Moment hierarchy for the spin-1 Heisenberg model on the triangular lattice with third-neighbour bonds, J = (1, 0.6)

Spins 1 sit on the infinite triangular lattice with third-neighbour bonds. Its 2D cell has one site (A), and A(1,0) is A shifted by (1,0) cells. Each cell's six bonds form two symmetry classes:
class 1, J₁ = 1: A–A(1,0), A–A(0,1), A–A(1,−1) (first neighbours, making a connected net)
class 2, J₂ = 0.6: A–A(2,0), A–A(0,2), A–A(2,−2) (third neighbours, making separate nets)
H = Σ J Sᵢ·Sⱼ counts each bond once, with ħ = 1. Bound the ground-state energy per site, e.

Bounds and proved ranges are rounded outwards (lower ends down, upper ends up), and a tiny safety margin can shift even round values. Gaps and percentages come from the printed numbers.

Let c₁, c₂ be the means of ⟨S·S⟩ over each class. Then e = 3c₁ + 1.8 c₂. Adding angular momenta shows 3c₂ ≥ −3 on a triangle (A, A(2,0), A(0,2)) and 3c₁ ≥ −3 on a triangle (A, A(1,0), A(0,1)). Multiplying by 0.6 and 1 and summing gives e ≥ −4.8000.

Any state bounds e from above. These repeat a unit along the given cell vectors, perhaps with commuting or disjoint gates on top, so that interval arithmetic can evaluate them on the infinite lattice.
optimized unit | repeated by | e ≤
three unentangled spins | (1,1) (1,−2) | −2.4 + 10⁻⁶
three spins with 18 commuting gates exp(−iθSᶻSᶻ), one a bond, in local axes | (1,1) (1,−2) | −2.6169
one 10-site and one 8-site cluster | (4,−2) (1,4) | −2.5283
one 9-site cluster joined by three 3-site gates | (3,0) (0,3) | −2.5818

The matrix ⟨P†Q⟩ over any list of operators is positive semidefinite in every state. A ground state averaged over symmetries keeps its energy, so entries can be equated under translations and 12 point operations, and many vanish or coincide by spin symmetries and time reversal. Optimizing over the remaining entries, or moments, is a semidefinite program, whose dual certificate is verified in interval arithmetic. The list is centred on A, with 1 included, and reach is the sum of an operator's sites' distances from the centre, in bonds. For example, with A, A(1,0), A(2,0) as sites 0 to 2, the matrix's real part, summed over components, includes
P \ Q | S₀ | S₁ | S₂ | iS₀×S₁ | iS₀×S₂
S₀ | 2 | c₁ | c₂ | −c₁ | −c₂
S₁ | c₁ | 2 | c₁ | c₁ | 0
S₂ | c₂ | c₁ | 2 | 0 | c₂
iS₀×S₁ | −c₁ | c₁ | 0 | 4 − c₁ − ⟨(S₀·S₁)²⟩ | 2c₁ − Re⟨(S₀·S₁)(S₀·S₂)⟩
iS₀×S₂ | −c₂ | 0 | c₂ | 2c₁ − Re⟨(S₀·S₁)(S₀·S₂)⟩ | 4 − c₂ − ⟨(S₀·S₂)²⟩

rung | operators added (how many) | moments | e ≥ | relative gap to −2.6169 | uncertified c₁, c₂ | seconds
1 | Sᵢ to reach 1 (13) | 7 | −4.8001 | 83% | −1.00, −1.00 | <0.1
2 | Sᵢ to reach 2 (49) | 22 | −4.8001 | 83% | −1.00, −1.00 | <0.1
3 | Sᵢ·Sⱼ on bonds to reach 2 (33) | 67 | −4.8001 | 83% | −1.00, −1.00 | <0.1
4 | Sᵢ×Sⱼ on bonds to reach 3 (123) | 347 | −2.9772 | 14% | −0.63, −0.60 | 0.4
5 | rank-2 SᵢSⱼ on bonds to reach 2 (33) | 347 | −2.9771 | 14% | −0.63, −0.60 | 0.4
6 | products of spins two steps apart to reach 2 (243) | 1222 | −2.7658 | 5.7% | −0.60, −0.54 | 3
7 | Sᵢ to reach 4 (193); Sᵢ·Sⱼ on bonds to reach 5 (381); Sᵢ×Sⱼ on bonds to reach 4 (207); rank-2 SᵢSⱼ on bonds to reach 5 (381) | 4057 | −2.7477 | 5.0% | −0.59, −0.54 | 70
Rank 2 is the symmetric traceless part of the tensor product, and pairs two steps apart get all three products. Three-spin products live on connected triples, as Sᵢ(Sⱼ·Sₖ) and Sᵢ·(Sⱼ×Sₖ). A * marks a valid bound from a solve that stopped short.

Starting from rung 6's −2.7658, each group of operators is either dropped or extended by one shell, and the extensions' gains were used to choose rung 7:
operators | e ≥ if dropped | next reach (how many) | moments | e ≥ if extended
Sᵢ | −3.4975 | 3 (109) | 1245 | −2.7534
Sᵢ·Sⱼ on bonds | −2.8178 | 3 (123) | 1467 | −2.7656
Sᵢ×Sⱼ on bonds | −2.8178 | 4 (207) | 1795 | −2.7656
rank-2 SᵢSⱼ on bonds | −2.7662* | 3 (123) | 1467 | −2.7658
products of spins two steps apart | −2.9771 | not run | – | –
three-spin products | absent | 2 (264) | 1679 | −2.7576
Of the extensions that were run, that of Sᵢ gains most, 0.0124 or 8.3% of that rung's gap. Adding Sᵢ×Sⱼ on bonds gained 1.8229 at first, but only 0.052 of that is lost by dropping them now.

Rung 7 raises the −4.8000 worked out above to −2.7477, with a separate certificate that isn't printed. So −2.7477 ≤ e ≤ −2.6169, which is 0.2169 to 0.3477 below the unentangled state's −2.4. Minimizing and maximizing a mean under rung 6 and e ≤ −2.6169 bounds it too.
symmetry-averaged mean | rung 7, uncertified | best trial state | proved range
c₁ | −0.594 | −0.561 | −0.640 to −0.499
c₂ | −0.536 | −0.519 | −0.622 to −0.387
S·S on A–A(1,1) (2 steps) | 0.931 | not run | ≥ 0.725
S·S on A–A(2,1) (2 steps) | −0.420 | not run | −0.540 to −0.147
S·S on A–A(3,1) (3 steps) | −0.458 | not run | −0.619 to −0.160
S·S on A–A(3,2) (3 steps) | −0.434 | not run | −0.635 to 0.064
S·S on A–A(3,3) (4 steps) | 0.883 | not run | not run

At other values of J₂, rung 6 and a state with commuting gates, its repeating unit and angles chosen afresh for each row, give these bounds, beside the rung's uncertified means:
J₂ | e ≥ | e ≤ | relative gap | c₁ | c₂ | S·S on A–A(1,1)
0 | −1.9308 | −1.7545 | 10% | −0.64 | −0.29 | 0.78
0.2 | −2.1621 | −2.0217 | 6.9% | −0.63 | −0.45 | 0.90
0.4 | −2.4505 | −2.3117 | 6.0% | −0.61 | −0.51 | 0.93
0.8 | −3.0976 | −2.9327 | 5.6% | −0.58 | −0.56 | 0.94
1 | −3.4397 | −3.2558 | 5.6% | −0.57 | −0.58 | 0.93
1.4 | −4.1456 | −3.9169 | 5.8% | −0.55 | −0.60 | 0.92